An electron in a disc with a magnetic field and a Robin wall: Temple and Lehmann bounds

In effective atomic units, H = ½(−i∇ + A)² acts in the 2D continuum region r < 2, with ∂ψ/∂r = ½ψ at r = 2. The vector potential A_φ = 0.25r describes a uniform field B = 0.5. States go as e^(imφ). Enclose E, the lowest level with m = 0. Levels are counted within that sector.

Bounds, including intermediate ones, are rounded outwards (lower ones down, upper ones up). Gaps come from the printed numbers.

If E < ρ ≤ E₂, the second level, then (H − E)(H − ρ) ≥ 0. That gives Temple's E ≥ ⟨H⟩ − variance/(ρ − ⟨H⟩) whenever ⟨H⟩ < ρ. Here ½(m/r + A_φ)² = 0.03125r². Since 0.03125r² ≥ 0, and the second level without it is at least 1.591, E₂ ≥ 1.591. Rounding down, take ρ = 1.5.

Put r = 2x and write the radial function as f(x). On 0 < x < 1,
  Hf = [−x f″ − f′ + x³ f]/(8x).
The measure is x dx, and f needs f′(1) = f(1). The first three basis functions are
  f₁ = 1 + x²,  Hf₁ = −1/2 + (1/8)x² + (1/8)x⁴
  f₂ = 3x² − x⁴,  Hf₂ = −3/2 + 2x² + (3/8)x⁴ − (1/8)x⁶
  f₃ = 5x⁴ − 3x⁶,  Hf₃ = −10x² + (27/2)x⁴ + (5/8)x⁶ − (3/8)x⁸
i, j | ⟨fᵢ, fⱼ⟩ | ⟨fᵢ, Hfⱼ⟩ | ⟨Hfᵢ, Hfⱼ⟩
1, 1 | 7/6 | −55/192 | 311/3840
1, 2 | 23/24 | −101/480 | 799/7680
2, 2 | 17/20 | −47/960 | 3977/13440
1, 3 | 47/60 | −151/960 | 341/2688
2, 3 | 29/40 | 13/420 | 1373/3072
3, 3 | 9/14 | 505/2688 | 9263/7680

Alone, f₁ has ⟨H⟩ = −55/224 ≈ −0.24554 and variance 0.009132. Subtracting 0.009132/1.746 ≈ 0.00523 gives E ≥ −0.25077.
The 2×2 secular equation 67520ε² − 94640ε − 27879 = 0 has roots −0.24999 and 1.6517 (rounded up), so E ≤ −0.24999. Lehmann's vector, which maximizes the Temple bound, is near
  f = 5f₁ − f₂ = 5 + 2x² + x⁴,
  Hf = −1 − (11/8)x² + (1/4)x⁴ + (1/8)x⁶,
with ⟨H⟩ = −2451/9808 ≈ −0.249898 and variance 2.075e-4. Subtracting 2.075e-4/1.750 ≈ 0.000119 gives E ≥ −0.250017.
The 3×3 secular equation ε³ − 7.9267182ε² + 8.6120993ε + 2.6640696 ≈ 0 has roots −0.24999, 1.6270 and 6.5498 (rounded up), so E ≤ −0.24999. Lehmann's vector is near
  f = 200f₁ − 33f₂ − 2f₃ = 200 + 101x² + 23x⁴ + 6x⁶,
  Hf = −101/2 − 21x² − (115/8)x⁴ + (23/8)x⁶ + (3/4)x⁸,
with ⟨H⟩ ≈ −0.249999944 and variance 2.605e-7. Subtracting 2.605e-7/1.750 ≈ 0.000000149 gives E ≥ −0.250000093.

The gap is given relative to Δ = E₂ − E ≈ 1.88:
functions | Ritz upper | Temple with Ritz's vector | Lehmann lower | gap/Δ | seconds
1 | −0.2455 | −0.2508 | −0.2508 | 0.0028 | 0.001
2 | −0.249992 | −0.250029 | −0.250017 | 1.3e-5 | 0.002
3 | −0.249999989 | −0.250000108 | −0.250000086 | 5.2e-8 | 0.003

The lower bound that each floor gives, with three functions (the last is min Hψ/ψ for a polynomial with one node):
floor | ρ | Lehmann
potential's minimum | 1.591 | −0.2500000786
local energy | 1.62 | −0.2500000659
That improves the best lower bound to −0.2500000659.

Local-energy bounds on the lowest level at five values of m:
m | lower | upper
1 | 0.3330 | 0.3331
0 | −0.2501 | −0.2499
−1 | −0.1670 | −0.1669
−2 | 0.2499 | 0.2501
−3 | 0.9728 | 0.9729
So E lies below every level of m = 1, −1, −2 and −3.